The order of the low levels of Li₂⁴⁺ at R = 0.5 bohr

Two electrons move in the continuum around fixed nuclei: Li(1) and Li(2) are a distance R apart, where R = 0.5. In atomic units Ĥ = h₁ + h₂ + 1/r₁₂, with h = −∇²/2 − 3/r_Li(1) − 3/r_Li(2). Energies omit the nuclear repulsion, 9/0.5 = 18. The point group is D∞h, of whose rotations about the z axis only multiples of 45° are used to sort the states. Levels are numbered 1¹Σg⁺, 2¹Σg⁺, … in each sector. How much of their order can be proved?

Bounds are rounded outwards (lower ones down, upper ones up). Gaps come from the printed numbers.

The states of h below −0.91 are counted by the eigenvalues above 1 of its Birman–Schwinger kernel. Expanding that in 1300 Sturmians, with a bound on the rest, shows that eigenvalue number 31 is at most 0.924, so there are only 30: 6×σg + 4×σu + 4×πu + 2×πg + 2×δg + δu + φu. Gaussian orbitals |i⟩ approximate those, and 2×πu + σu + δg + πg + 2×σg more allow for correlation. Bounds on their residuals prove h ≥ Σ eᵢ|i⟩⟨i| − 0.91(1 − P), where P projects on all 41. These are the main ones used below, with their radius about the centre of charge and their e:

orbital | √⟨r²⟩ | e
1σg | 0.452 | −11.242
1σu | 0.746 | −5.609
1πu | 1.02 | −4.066
2σg | 1.38 | −3.498
2σu | 2.0 | −2.254
3σg | 1.8 | −2.064
1πg | 1.8 | −2.026
1δg | 1.9 | −1.949
2πu | 2.4 | −1.871
4σg | 2.8 | −1.685

Without repulsion a configuration has its bare energy, the sum of its e. A state with an electron outside P is only known to lie above −11.242 − 0.91 = −12.152, a ceiling on every bound from these orbitals. Bazley's projection restores part of the repulsion: by Cauchy–Schwarz, 1/r₁₂ is at least the operator that is (Q r₁₂ Q)⁻¹ on a set Q of configurations and 0 elsewhere, so that replacement lowers every level. Here Q holds all 1681 products, and the true Ĥ in the same space gives upper bounds (31 s). Each gap is relative to the level's distance below the one-electron ion at −11.241.

level | leading configuration (uncertified) | its bare energy | lower | upper | gap
1¹Σg⁺ | (1σg)² 99% | −11.242 − 11.242 = −22.484 | −20.446 | −20.307 | 1.5%
1³Σu⁺ | 1σg 1σu 99% | −11.242 − 5.609 = −16.851 | −15.605 | −15.579 | 0.60%
1¹Σu⁺ | 1σg 1σu 95% | −11.242 − 5.609 = −16.851 | −15.124 | −14.984 | 3.7%
1³Πu | 1σg 1πu 98% | −11.242 − 4.066 = −15.308 | −14.264 | −14.249 | 0.50%
1¹Πu | 1σg 1πu 95% | −11.242 − 4.066 = −15.308 | −14.115 | −14.074 | 1.4%
1³Σg⁺ | 1σg 2σg 98% | −11.242 − 3.498 = −14.740 | −13.932 | −13.919 | 0.49%
2¹Σg⁺ | 1σg 2σg 95% | −11.242 − 3.498 = −14.740 | −13.825 | −13.778 | 1.9%
2³Σu⁺ | 1σg 2σu 95% | −11.242 − 2.254 = −13.496 | −12.900 | −12.878 | 1.3%
2¹Σu⁺ | 1σg 2σu 88% | −11.242 − 2.254 = −13.496 | −12.838 | −12.780 | 3.8%
2³Σg⁺ | 1σg 3σg 94% | −11.242 − 2.064 = −13.306 | −12.687 | −12.661 | 1.8%
3¹Σg⁺ | 1σg 3σg 93% | −11.242 − 2.064 = −13.306 | −12.683 | −12.655 | 2.0%
1³Πg | 1σg 1πg 94% | −11.242 − 2.026 = −13.268 | −12.664 | −12.642 | 1.6%
1¹Πg | 1σg 1πg 93% | −11.242 − 2.026 = −13.268 | −12.661 | −12.637 | 1.7%
1³Δg | 1σg 1δg 94% | −11.242 − 1.949 = −13.191 | −12.616 | −12.598 | 1.3%
1¹Δg | 1σg 1δg 94% | −11.242 − 1.949 = −13.191 | −12.614 | −12.595 | 1.4%
2³Πu | 1σg 2πu 93% | −11.242 − 1.871 = −13.113 | −12.598 | −12.587 | 0.82%
2¹Πu | 1σg 2πu 88% | −11.242 − 1.871 = −13.113 | −12.561 | −12.541 | 1.5%
3³Σg⁺ | 1σg 4σg 93% | −11.242 − 1.685 = −12.927 | −12.495 | −12.480 | 1.2%
4¹Σg⁺ | 1σg 4σg 88% | −11.242 − 1.685 = −12.927 | −12.466 | −12.435 | 2.6%

The same calculation puts every other level at −12.152 or above, so exactly 6·1 + 4·2 + 5·3 + 4·6 = 53 states lie lower, counting each level's spin and spatial degeneracy. The proved order is 1¹Σg⁺ < 1³Σu⁺ < 1¹Σu⁺ < 1³Πu < 1¹Πu < 1³Σg⁺ < 2¹Σg⁺ < 2³Σu⁺ < 2¹Σu⁺ < {2³Σg⁺, 3¹Σg⁺, 1³Πg, 1¹Πg} < {1³Δg, 1¹Δg, 2³Πu} < 2¹Πu < 3³Σg⁺ < 4¹Σg⁺, with overlapping enclosures in braces.

Separate Temple–Lehmann bounds with correlated Gaussians narrow 1¹Σg⁺ to [−20.3146067, −20.3146023], 1³Σu⁺ to [−15.581988, −15.5819372], 1¹Σu⁺ to [−15.0009930, −15.0009717], 1³Πu to [−14.251329, −14.251186], 2¹Σg⁺ to [−13.787486, −13.787451] and 2³Σu⁺ to [−12.88851, −12.88811].

Where one configuration makes up at least half of both a triplet and a singlet of the same symmetry, the best of these enclosures test Hund's rule. The means are those of the pure configuration in each spin:

configuration | levels | ⟨r₁₂⟩ | ⟨1/r₁₂⟩ | singlet − triplet | lower level
1σg 1σu | 1³Σu⁺, 1¹Σu⁺ | 0.900, 0.683 | 1.30, 2.04 | [0.5809442, 0.5810163] | triplet
1σg 1πu | 1³Πu, 1¹Πu | 1.07, 0.973 | 1.10, 1.35 | [0.136186, 0.177329] | triplet
1σg 2σg | 1³Σg⁺, 2¹Σg⁺ | 1.37, 1.34 | 0.850, 1.03 | [0.131514, 0.144549] | triplet
1σg 2σu | 2³Σu⁺, 2¹Σu⁺ | 1.91, 1.90 | 0.645, 0.746 | [0.05011, 0.10851] | triplet
1σg 3σg | 2³Σg⁺, 3¹Σg⁺ | 1.73, 1.72 | 0.691, 0.710 | [−0.022, 0.032] | undecided
1σg 1πg | 1³Πg, 1¹Πg | 1.77, 1.77 | 0.669, 0.684 | [−0.019, 0.027] | undecided
1σg 1δg | 1³Δg, 1¹Δg | 1.85, 1.85 | 0.633, 0.641 | [−0.016, 0.021] | undecided
1σg 2πu | 2³Πu, 2¹Πu | 2.29, 2.27 | 0.554, 0.614 | [0.026, 0.057] | triplet
1σg 4σg | 3³Σg⁺, 4¹Σg⁺ | 2.71, 2.70 | 0.462, 0.513 | [0.014, 0.060] | triplet